Replacing an exponential by a rational function for a Gaussian well in three dimensions

(a) A particle in three dimensions has H = −∇² + V with V = r²/4 − 80e^(−r²) (ħ²/2m = 1). E₀ is its lowest energy with angular momentum ℓ = 3. Enclose E₀ using only rational arithmetic for the lower bound.
(b) As in (a), with V = r² − 80e^(−r²).
(c) As in (a), with V = 4r² − 80e^(−r²).

Bounds are rounded outwards (lower ones down, upper ones up). Gaps and percentages come from the rounded numbers as printed.

(a) Writing ψ = r³Yf(r), with Y a spherical harmonic, makes f a radial function in 9 dimensions, with ∇²f = f″ + 8f′/r and weight r⁸.

For real W(r), integrating ‖f′ + Wf‖² by parts gives H = A†A + U, with A = d/dr + W and U = V + div W − W², where div W = W′ + 8W/r (it is enough to treat f that vanish near r = 0). As A†A ≥ 0, E₀ ≥ inf U, and a number lies under U if the difference can be written with no negative term. Cutting the series of e^(r²) makes the well deeper, so V may be replaced by a rational function under it.

With V ≥ r²/4 − 80/(1 + r²) and W = 13r/(r² + 2),
  div W − W² = −78(r² − 3)/(r² + 2)²
  (r² + 1)(r² + 2)²(U + 45/2) = r⁸/4 + 95r⁶/4 − 87r⁴/2 + 17r² + 4 = (r² − 1)²(r⁴/4 + 97r²/4 + 4) + 3r⁴/4 + 3r²/4 ≥ 0
so E₀ ≥ −45/2 = −22.5.

With V ≥ r²/4 − 80/(1 + r² + r⁴/2) and W = 15r/(r² + 2),
  div W − W² = −30(2r − 3)(2r + 3)/(r² + 2)²
  (r² + 2)²(r⁴ + 2r² + 2)(U + 47/3) = r¹⁰/4 + 103r⁸/6 − 45r⁶/2 + 280r⁴/3 − 262r²/3 + 76/3 = (r² − 2/3)²[(r² − 3)²(r²/4 + 19/3) + 5r⁴/12 + 41r²/4] + 49r⁸/4 + 89r⁶/9 ≥ 0
so E₀ ≥ −47/3 > −15.67.

With V ≥ r²/4 − 80/(1 + r² + r⁴/2 + r⁶/6) and W = 16r/(r² + 2),
  div W − W² = −144(r² − 2)/(r² + 2)²
  (r² + 2)²(r⁶ + 3r⁴ + 6r² + 6)(U + 85/6) = r¹²/4 + 191r¹⁰/12 − 118r⁸/3 + 1069r⁶/6 + 127r⁴ − 370r² + 148 = (r² − 2/3)²[(r² − 4)²(r⁴/4 + 73r²/4 + 2981/144) + 4969r⁴/48 + 563r²/27] + 1504r²/243 + 64/81 ≥ 0
so E₀ ≥ −85/6 > −14.17.

Upper bound. With the true V, f = e^(−ar²/2) has ⟨H⟩ = 9a/2 + 9/(8a) − 80(a/(a + 1))^(9/2), least near a = 5.79. For a = 6, E₀ ≤ 27 + 3/16 − 80(6/7)^(9/2) < −12.79.

So −14.17 ≤ E₀ ≤ −12.79, a gap of 5.4% of the kinetic energy (25.6). Numerically (uncertified) E₀ ≈ −13.084. On the same scale the lower bounds −22.50, −15.67 and −14.17 miss it by 37%, 10% and 4.2%, and the upper by 1.1%.

(b) With V ≥ r² − 80/(1 + r²) and W = 13r/(r² + 2),
  div W − W² = −78(r² − 3)/(r² + 2)²
  (r² + 1)(r² + 2)²(U + 131/6) = r⁸ + 161r⁶/6 − 245r⁴/6 + 44r²/3 + 4/3 = (r² − 3/4)²(r⁴ + 85r²/3 + 53/48) + 37r²/96 + 547/768 ≥ 0
so E₀ ≥ −131/6 > −21.84.

With V ≥ r² − 80/(1 + r² + r⁴/2) and W = 16r/(r² + 2),
  div W − W² = −144(r² − 2)/(r² + 2)²
  (r² + 2)²(r⁴ + 2r² + 2)(U + 106/7) = r¹⁰ + 148r⁸/7 − 274r⁶/7 + 68r⁴ − 712r²/7 + 400/7 = (r² − 1)²(r⁶ + 162r⁴/7 + 43r²/7 + 400/7) + 45r²/7 ≥ 0
so E₀ ≥ −106/7 > −15.15.

With V ≥ r² − 80/(1 + r² + r⁴/2 + r⁶/6) and W = 16r/(r² + 2),
  div W − W² = −144(r² − 2)/(r² + 2)²
  (r² + 2)²(r⁶ + 3r⁴ + 6r² + 6)(U + 41/3) = r¹² + 62r¹⁰/3 − 79r⁸/3 + 596r⁶/3 + 142r⁴ − 376r² + 136 = (r² − 2/3)²(r⁸ + 22r⁶ + 23r⁴/9 + 5192r²/27 + 13012/81) + (19166/81)(r² − 58/111)² ≥ 0
so E₀ ≥ −41/3 > −13.67.

Upper bound. With the true V, f = e^(−ar²/2) has ⟨H⟩ = 9a/2 + 9/(2a) − 80(a/(a + 1))^(9/2), least near a = 5.90. For a = 6, E₀ ≤ 27 + 3/4 − 80(6/7)^(9/2) < −12.22.

So −13.67 ≤ E₀ ≤ −12.22, a gap of 5.6% of the kinetic energy (26.1). Numerically (uncertified) E₀ ≈ −12.487. On the same scale the lower bounds −21.84, −15.15 and −13.67 miss it by 36%, 10% and 4.5%, and the upper by 1.0%.

(c) With V ≥ 4r² − 80/(1 + r²) and W = 14r/(r² + 2),
  div W − W² = −14(7r² − 18)/(r² + 2)²
  (r² + 1)(r² + 2)²(U + 115/6) = 4r⁸ + 235r⁶/6 − 301r⁴/6 + 10r²/3 + 26/3 = (r² − 3/4)²(4r⁴ + 271r²/6 + 46/3) + 89r²/96 + 1/24 ≥ 0
so E₀ ≥ −115/6 > −19.17.

With V ≥ 4r² − 80/(1 + r² + r⁴/2) and W = 16r/(r² + 2),
  div W − W² = −144(r² − 2)/(r² + 2)²
  (r² + 2)²(r⁴ + 2r² + 2)(U + 64/5) = 4r¹⁰ + 184r⁸/5 − 56r⁶/5 + 416r⁴/5 − 576r²/5 + 192/5 = (r² − 3/5)²(4r⁶ + 208r⁴/5 + 320r²/9 + 320/3) + 388r⁶/225 + 528r⁴/125 ≥ 0
so E₀ ≥ −64/5 = −12.8.

With V ≥ 4r² − 80/(1 + r² + r⁴/2 + r⁶/6) and W = 17r/(r² + 2),
  div W − W² = −34(5r² − 9)/(r² + 2)²
  (r² + 2)²(r⁶ + 3r⁴ + 6r² + 6)(U + 35/3) = 4r¹² + 119r¹⁰/3 − r⁸/3 + 662r⁶/3 + 100r⁴ − 448r² + 196 = (r² − 2/3)²(4r⁸ + 45r⁶ + 521r⁴/9 + 7502r²/27 + 441) + 101r⁴/27 + 4012r²/243 ≥ 0
so E₀ ≥ −35/3 > −11.67.

Upper bound. With the true V, f = e^(−ar²/2) has ⟨H⟩ = 9a/2 + 18/a − 80(a/(a + 1))^(9/2), least near a = 6.29. For a = 6, E₀ ≤ 27 + 3 − 80(6/7)^(9/2) < −9.97.

So −11.67 ≤ E₀ ≤ −9.97, a gap of 6.1% of the kinetic energy (28.0). Numerically (uncertified) E₀ ≈ −10.215. On the same scale the lower bounds −19.17, −12.80 and −11.67 miss it by 32%, 9.2% and 5.2%, and the upper by 0.88%.